A lower bound worked in full for H₃SiNO, (4e, 4o)

The model geometry is Cs, with these bond lengths in Å: N–O 1.20; Si–N 1.88; Si–H1, Si–H3 1.49; Si–H2 1.49. Angles: O–N–Si 117°, H2–Si–N 113°, H1–Si–N 104°. Dihedrals: H1–Si–N–O 122°, H2–Si–N–O 0°. H is the Coulomb Hamiltonian of 4 electrons in the 4 natural orbitals of a ¹A′ CASSCF/def2-SVP solution, with 14 inner orbitals (11 a′, 3 a″) kept full.

Orbitals (Cs labels; main atomic weights):
1 (a′): σ(N–O); O 2p 45%, N 2s 38%
2 (a′): on N; N 2p 63%, N 2s 20%
3 (a″): π*(N–O); N 2p 54%, O 2p 31%, non-valence 15%
4 (a′): σ*(N–O); N 2p 36%, O 2p 30%

With E_pq = Σ_σ a†_pσ a_qσ, and leaving out the constant energy of the nuclei and inner orbitals, H = Σ h_pq E_pq + ½ Σ (pq|rs)(E_pq E_rs − δ_qr E_ps). The integrals below, rounded to whole millihartrees (mEh), define this finite model, whose lower bounds say nothing about the continuum. Those not related to them by permutation symmetry are zero.
h₁₁ = −2869, h₂₂ = −2413, h₃₃ = −1855, h₄₄ = −1605, h₁₂ = −129, h₁₄ = 198, h₂₄ = 48
(11|11) = 737, (22|22) = 675, (33|33) = 669, (44|44) = 920, (11|22) = 606, (11|33) = 597, (11|44) = 777, (22|33) = 626, (22|44) = 632, (33|44) = 621
(12|12) = 125, (13|13) = 49, (14|14) = 159, (23|23) = 81, (24|24) = 104, (34|34) = 24
(11|12) = 72, (11|14) = −45, (11|24) = 30, (12|14) = 53, (12|22) = −45, (12|24) = 63, (12|33) = −43, (12|44) = 129, (13|23) = −50, (13|34) = −8, (14|22) = −46, (14|24) = 93, (14|33) = −58, (14|44) = 3, (22|24) = −54, (23|34) = 8, (24|33) = −38, (24|44) = 55

Enclose its lowest singlet energy E by a trial state and a certificate short enough to check.

Energy bounds are rounded outwards (lower ones down, upper ones up), and floors on eigenvalues and the certificate's constant are rounded down. Gaps come from the printed energies.

The determinant Φ with occupations |2200⟩ has E₀ = 2h₁₁ + 2h₂₂ + (11|11) + (22|22) + 4(11|22) − 2(12|12) = −6978. These orthogonal functions have its spin:
E₄₁²Φ/2, with coupling to Φ (14|14) = 159, lies −2h₁₁ + 2h₄₄ − (11|11) + (44|44) − 4(11|22) + 4(22|44) + 2(12|12) − 2(24|24) = 2857 above it
E₄₁E₄₂Φ, with squared norm 2 and coupling to Φ 2(14|24) = 186
E₃₂²Φ/2, with coupling to Φ (23|23) = 81
E₄₂²Φ/2, with coupling to Φ (24|24) = 104
E₃₁E₃₂Φ, with squared norm 2 and coupling to Φ 2(13|23) = −100
On Φ and these, H − E₀ has the lower triangle [0; 159, 2857; 186, 18, 5384; 81, 0, 0, 1226; 104, 125, −216, 24, 2477; −100, 0, 48, 186, 0, 3404]. The coefficients 1, −0.05, −0.04, −0.07, −0.04, 0.03 give E ≤ −6978 − 28.5301/1.014 ≤ −7006.13. Full CI, which is numerically exact, gives E ≤ −7007.873, so the correlation energy E₀ − E is 29.873 mEh.

On 4 electrons, H is a sum over pairs of K = (h + h′)/3 + v, where h and h′ act on the pair's two electrons and v is their repulsion. A singlet has on average 3 singlet and 3 triplet pairs. Each costs at least K's lowest eigenvalue for its spin (the D condition). The normalized pair 11 has 2×(−2869)/3 + 737 = −1175.7, and 12 has (−2869 − 2413)/3 + 606 ± 125. Here are K's blocks, as rounded lower triangles, each with a floor on its eigenvalues that was proved by exact elimination.
Singlet 11, 12, 14, 22, 24, 33, 44: [−1175.7; 41.0, −1029.7; 29.7, 99.0, −555.3; 125.0, −124.5, 89.1, −933.7; 75.0, 83.0, 179.0, −53.7, −603.3; 49.0, −70.7, −11.3, 81.0, 11.3, −567.7; 159.0, 131.5, 97.6, 104.0, 100.4, 24.0, −150.0] ≥ −1277.3
Singlet 13, 23, 34: [−928.7; −136.0, −715.7; 0, −14.0, −508.3] ≥ −995.1
Triplet 12, 14, 24: [−1279.7; −7.0, −873.3; 43.0, −7.0, −811.3] ≥ −1283.8
Triplet 13, 23, 34: [−1026.7; −36.0, −877.7; −16.0, 30.0, −556.3] ≥ −1035.2
So E ≥ −3×1277.3 − 3×1283.8 = −7683.3, a gap of 2261% of the correlation energy.

Holes give the Q condition. The full shell has the Fock elements F₁₁ = −2869 + 737 + 2×606 − 125 + 2×597 − 49 + 2×777 − 159 = 1495, F₂₂ = −2413 + 675 + 2×606 − 125 + 2×626 − 81 + 2×632 − 104 = 1680, F₃₃ = −1855 + 669 + 2×597 − 49 + 2×626 − 81 + 2×621 − 24 = 2348, F₄₄ = −1605 + 920 + 2×777 − 159 + 2×632 − 104 + 2×621 − 24 = 3088, F₁₂ = 27, F₁₄ = −107 and F₂₄ = −28, and the energy tr(h + F) = −131. Its 4 holes have −F for h and the same repulsion, and form 3 singlet and 3 triplet pairs.
Singlet 11, 12, 14, 22, 24, 33, 44: [−259.7; 89.1, −327.3; −13.2, 92.3, −591.7; 125.0, −76.4, 89.1, −445.0; 75.0, 52.7, 213.0, −63.2, −853.3; 49.0, −70.7, −11.3, 81.0, 11.3, −896.3; 159.0, 131.5, 54.7, 104.0, 91.0, 24.0, −1138.7] ≥ −1213.3
Singlet 13, 23, 34: [−635.0; −102.0, −635.7; −30.3, −20.7, −1167.0] ≥ −1170.1
Triplet 12, 14, 24: [−577.3; −13.7, −909.7; 73.3, 27.0, −1061.3] ≥ −1077.2
Triplet 13, 23, 34: [−733.0; −2.0, −797.7; 14.3, 36.7, −1215.0] ≥ −1218.7
So E ≥ −131 − 3×1213.3 − 3×1218.7 = −7427.0, a gap of 1403%.

Subtracting squares first does better. Let γ_pq = ⟨E_pq⟩ and Γ_pq,rs = Σ_στ ⟨a†_pσ a†_qτ a_sτ a_rσ⟩ = Γ_qp,sr = Γ_rs,pq in a real state, so that ⟨H⟩ = Σ h_pq γ_pq + ½ Σ (pr|qs) Γ_pq,rs. ‖B‖² is ⟨B†B⟩ summed over any spin components, P†_pq = a†_p↑a†_q↓ + a†_q↑a†_p↓ (one term if p = q), T†_pq creates a normalized triplet pair, and σ_pq = a†_p σ a_q with Pauli's matrices.
s₁ = ‖P†₂₂ − 0.76P†₁₂ + 0.15P†₃₃‖² = 2.1777 − 0.5776γ₁₁ − 1.5776γ₂₂ − 0.0225γ₃₃ + 1.52γ₁₂ + 0.5776Γ₁₂,₁₂ + 0.5776Γ₁₂,₂₁ + 0.5Γ₂₂,₂₂ + 0.01125Γ₃₃,₃₃ − 1.52Γ₁₂,₂₂ − 0.228Γ₁₂,₃₃ + 0.15Γ₂₂,₃₃
s₂ = ‖P†₁₄ + 0.46P†₂₄ + 0.2P†₁₂‖² = 2.5032 − 1.04γ₁₁ − 0.2516γ₂₂ − 1.2116γ₄₄ − 0.92γ₁₂ − 0.184γ₁₄ − 0.4γ₂₄ + 0.04Γ₁₂,₁₂ + 0.04Γ₁₂,₂₁ + Γ₁₄,₁₄ + Γ₁₄,₄₁ + 0.2116Γ₂₄,₂₄ + 0.2116Γ₂₄,₄₂ + 0.4Γ₁₂,₁₄ + 0.184Γ₁₂,₂₄ + 0.4Γ₁₂,₄₁ + 0.184Γ₁₂,₄₂ + 0.92Γ₁₄,₂₄ + 0.92Γ₁₄,₄₂
s₃ = ‖P†₁₁ + 0.39P†₂₂ + 0.07P†₃₃ + 0.07P†₄₄‖² = 1.1619 − γ₁₁ − 0.1521γ₂₂ − 0.0049γ₃₃ − 0.0049γ₄₄ + 0.5Γ₁₁,₁₁ + 0.07605Γ₂₂,₂₂ + 0.00245Γ₃₃,₃₃ + 0.00245Γ₄₄,₄₄ + 0.39Γ₁₁,₂₂ + 0.07Γ₁₁,₃₃ + 0.07Γ₁₁,₄₄ + 0.0273Γ₂₂,₃₃ + 0.0273Γ₂₂,₄₄ + 0.0049Γ₃₃,₄₄
s₄ = ‖σ₁₁ − 0.03σ₃₃‖² = 3γ₁₁ + 0.0027γ₃₃ − 3Γ₁₁,₁₁ + 0.06Γ₁₃,₁₃ + 0.12Γ₁₃,₃₁ − 0.0027Γ₃₃,₃₃
s₅ = ‖T†₁₂ − 0.97T†₁₄ + 0.76T†₂₄‖² = 7.5555 − 2.91135γ₁₁ − 2.3664γ₂₂ − 2.27775γ₄₄ + 2.2116γ₁₂ + 2.28γ₁₄ + 2.91γ₂₄ + 0.5Γ₁₂,₁₂ − 0.5Γ₁₂,₂₁ + 0.47045Γ₁₄,₁₄ − 0.47045Γ₁₄,₄₁ + 0.2888Γ₂₄,₂₄ − 0.2888Γ₂₄,₄₂ − 0.97Γ₁₂,₁₄ + 0.76Γ₁₂,₂₄ + 0.97Γ₁₂,₄₁ − 0.76Γ₁₂,₄₂ − 0.7372Γ₁₄,₂₄ + 0.7372Γ₁₄,₄₂
s₆ = ‖T†₁₄ + 0.6T†₁₂ + 0.48T†₂₄‖² = 4.7712 − 2.04γ₁₁ − 0.8856γ₂₂ − 1.8456γ₄₄ − 1.44γ₁₂ + 0.864γ₁₄ − 1.8γ₂₄ + 0.18Γ₁₂,₁₂ − 0.18Γ₁₂,₂₁ + 0.5Γ₁₄,₁₄ − 0.5Γ₁₄,₄₁ + 0.1152Γ₂₄,₂₄ − 0.1152Γ₂₄,₄₂ + 0.6Γ₁₂,₁₄ + 0.288Γ₁₂,₂₄ − 0.6Γ₁₂,₄₁ − 0.288Γ₁₂,₄₂ + 0.48Γ₁₄,₂₄ − 0.48Γ₁₄,₄₂
s₇ = ‖P†₁₄ + 0.94P†₂₂ + 0.7P†₁₂ + 0.11P†₄₄‖² = 3.8757 − 1.49γ₁₁ − 1.3736γ₂₂ − 1.0121γ₄₄ − 1.316γ₁₂ − 0.22γ₁₄ − 1.4γ₂₄ + 0.49Γ₁₂,₁₂ + 0.49Γ₁₂,₂₁ + Γ₁₄,₁₄ + Γ₁₄,₄₁ + 0.4418Γ₂₂,₂₂ + 0.00605Γ₄₄,₄₄ + 1.4Γ₁₂,₁₄ + 1.316Γ₁₂,₂₂ + 1.4Γ₁₂,₄₁ + 0.154Γ₁₂,₄₄ + 1.88Γ₁₄,₂₂ + 0.22Γ₁₄,₄₄ + 0.1034Γ₂₂,₄₄
s₈ = ‖σ₃₃ + 0.03σ₁₁‖² = 0.0027γ₁₁ + 3γ₃₃ − 0.0027Γ₁₁,₁₁ − 0.06Γ₁₃,₁₃ − 0.12Γ₁₃,₃₁ − 3Γ₃₃,₃₃
s₉ = ‖P†₁₁ + 0.41P†₁₂ + 0.33P†₂₄ + 0.09P†₄₄‖² = 1.5621 − 1.1681γ₁₁ − 0.277γ₂₂ − 0.117γ₄₄ − 0.82γ₁₂ − 0.2706γ₁₄ − 0.0594γ₂₄ + 0.5Γ₁₁,₁₁ + 0.1681Γ₁₂,₁₂ + 0.1681Γ₁₂,₂₁ + 0.1089Γ₂₄,₂₄ + 0.1089Γ₂₄,₄₂ + 0.00405Γ₄₄,₄₄ + 0.82Γ₁₁,₁₂ + 0.66Γ₁₁,₂₄ + 0.09Γ₁₁,₄₄ + 0.2706Γ₁₂,₂₄ + 0.2706Γ₁₂,₄₂ + 0.0738Γ₁₂,₄₄ + 0.0594Γ₂₄,₄₄
s₁₀ = ‖σ₄₄‖² = 3γ₄₄ − 3Γ₄₄,₄₄

In ⟨H⟩ − 135s₁ − 108s₂ − 302s₃ − 28.6s₄ − 36s₅ − 116.6s₆ − 67s₇ − 123.8s₈ − 137s₉ − 298.8s₁₀, these coefficients change:
constant: −2.1777×135 − 2.5032×108 − 1.1619×302 − 7.5555×36 − 4.7712×116.6 − 3.8757×67 − 1.5621×137 ≥ −2217.23
γ₁₁: −2869 + 0.5776×135 + 1.04×108 + 302 − 3×28.6 + 2.91135×36 + 2.04×116.6 + 1.49×67 − 0.0027×123.8 + 1.1681×137 ≈ −1860.31
γ₂₂: −2413 + 1.5776×135 + 0.2516×108 + 0.1521×302 + 2.3664×36 + 0.8856×116.6 + 1.3736×67 + 0.277×137 ≈ −1808.49
γ₃₃: −1855 + 0.0225×135 + 0.0049×302 − 0.0027×28.6 − 3×123.8 ≈ −2221.96
γ₄₄: −1605 + 1.2116×108 + 0.0049×302 + 2.27775×36 + 1.8456×116.6 + 1.0121×67 + 0.117×137 − 3×298.8 ≈ −1988.03
γ₁₂: −258 − 1.52×135 + 0.92×108 − 2.2116×36 + 1.44×116.6 + 1.316×67 + 0.82×137 ≈ −75.04
γ₁₄: 396 + 0.184×108 − 2.28×36 − 0.864×116.6 + 0.22×67 + 0.2706×137 ≈ 284.86
γ₂₄: 96 + 0.4×108 − 2.91×36 + 1.8×116.6 + 1.4×67 + 0.0594×137 ≈ 346.26
Γ₁₁,₁₁: 368.5 − 0.5×302 + 3×28.6 + 0.0027×123.8 − 0.5×137 ≈ 235.13
Γ₁₂,₁₂: 606 − 0.5776×135 − 0.04×108 − 0.5×36 − 0.18×116.6 − 0.49×67 − 0.1681×137 ≈ 428.86
Γ₁₂,₂₁: 125 − 0.5776×135 − 0.04×108 + 0.5×36 + 0.18×116.6 − 0.49×67 − 0.1681×137 ≈ 25.83
Γ₁₃,₁₃: 597 − 0.06×28.6 + 0.06×123.8 ≈ 602.71
Γ₁₃,₃₁: 49 − 0.12×28.6 + 0.12×123.8 ≈ 60.42
Γ₁₄,₁₄: 777 − 108 − 0.47045×36 − 0.5×116.6 − 67 ≈ 526.76
Γ₁₄,₄₁: 159 − 108 + 0.47045×36 + 0.5×116.6 − 67 ≈ 59.24
Γ₂₂,₂₂: 337.5 − 0.5×135 − 0.07605×302 − 0.4418×67 ≈ 217.43
Γ₂₄,₂₄: 632 − 0.2116×108 − 0.2888×36 − 0.1152×116.6 − 0.1089×137 ≈ 570.4
Γ₂₄,₄₂: 104 − 0.2116×108 + 0.2888×36 + 0.1152×116.6 − 0.1089×137 ≈ 90.06
Γ₃₃,₃₃: 334.5 − 0.01125×135 − 0.00245×302 + 0.0027×28.6 + 3×123.8 ≈ 703.72
Γ₄₄,₄₄: 460 − 0.00245×302 − 0.00605×67 − 0.00405×137 + 3×298.8 ≈ 1354.7
Γ₁₁,₁₂: 144 − 0.82×137 = 31.66
Γ₁₁,₂₂: 125 − 0.39×302 = 7.22
Γ₁₁,₂₄: 106 − 0.66×137 = 15.58
Γ₁₁,₃₃: 49 − 0.07×302 = 27.86
Γ₁₁,₄₄: 159 − 0.07×302 − 0.09×137 = 125.53
Γ₁₂,₁₄: 60 − 0.4×108 + 0.97×36 − 0.6×116.6 − 1.4×67 = −112.04
Γ₁₂,₂₂: −90 + 1.52×135 − 1.316×67 ≈ 27.03
Γ₁₂,₂₄: 126 − 0.184×108 − 0.76×36 − 0.288×116.6 − 0.2706×137 ≈ 8.12
Γ₁₂,₃₃: −100 + 0.228×135 = −69.22
Γ₁₂,₄₁: 106 − 0.4×108 − 0.97×36 + 0.6×116.6 − 1.4×67 = 4.04
Γ₁₂,₄₂: −92 − 0.184×108 + 0.76×36 + 0.288×116.6 − 0.2706×137 ≈ −88
Γ₁₂,₄₄: 186 − 0.154×67 − 0.0738×137 ≈ 165.57
Γ₁₄,₂₂: 126 − 1.88×67 = 0.04
Γ₁₄,₂₄: 258 − 0.92×108 + 0.7372×36 − 0.48×116.6 ≈ 129.21
Γ₁₄,₄₂: 186 − 0.92×108 − 0.7372×36 + 0.48×116.6 ≈ 116.07
Γ₁₄,₄₄: 6 − 0.22×67 = −8.74
Γ₂₂,₃₃: 81 − 0.15×135 − 0.0273×302 ≈ 52.51
Γ₂₂,₄₄: 104 − 0.0273×302 − 0.1034×67 ≈ 88.83
Γ₂₄,₄₄: 110 − 0.0594×137 ≈ 101.86
Γ₃₃,₄₄: 24 − 0.0049×302 ≈ 22.52
Sharing each, unrounded, among its equal moments gives new integrals, and a new K.
Singlet 11, 12, 14, 22, 24, 33, 44: [−769.94; 4.70, −768.24; 3.50, 3.71, −696.78; 7.22, 1.42, 0.03, −770.79; 11.02, 7.53, 110.13, 5.25, −605.05; 27.86, −48.95, −11.31, 52.51, 11.31, −73.87; 125.53, 117.08, 60.96, 88.83, 153.64, 22.52, 1384.05] ≥ −778.65
Singlet 13, 23, 34: [−697.62; −105.51, −636.48; −18.52, 27.71, −758.33] ≥ −777.15
Triplet 12, 14, 24: [−819.91; −0.33, −815.25; 0.58, −5.94, −785.16] ≥ −819.94
Triplet 13, 23, 34: [−818.47; −5.51, −798.48; 2.52, −11.71, −806.33] ≥ −819.92
So E ≥ −2217.23 − 3×778.65 − 3×819.94 = −7013.00, a gap of 17%, and with the short trial state −7013.00 ≤ E ≤ −7006.13.

What each square buys, with the weights optimized afresh each time:
square | E ≥ with those up to it | E ≥ with all but it
s₁ | −7476 | −7107.7
s₂ | −7320 | −7042.2
s₃ | −7242 | −7244
s₄ | −7134.4 | −7041.6
s₅ | −7103.9 | −7042.1
s₆ | −7091.9 | −7079.9
s₇ | −7071.2 | −7070.8
s₈ | −7052.8 | −7033.7
s₉ | −7033.2 | −7047.0
s₁₀ | −7011.7 | −7033.2

A semidefinite program over all squares of aa, a†a† and a†a (DQG) certifies −7008.145 (a gap of 0.91%, in 0.07 s). Adding T1 and T2′, the sums of two squares of cubic operators whose three-electron terms cancel, gives −7007.874 (exact but for rounding).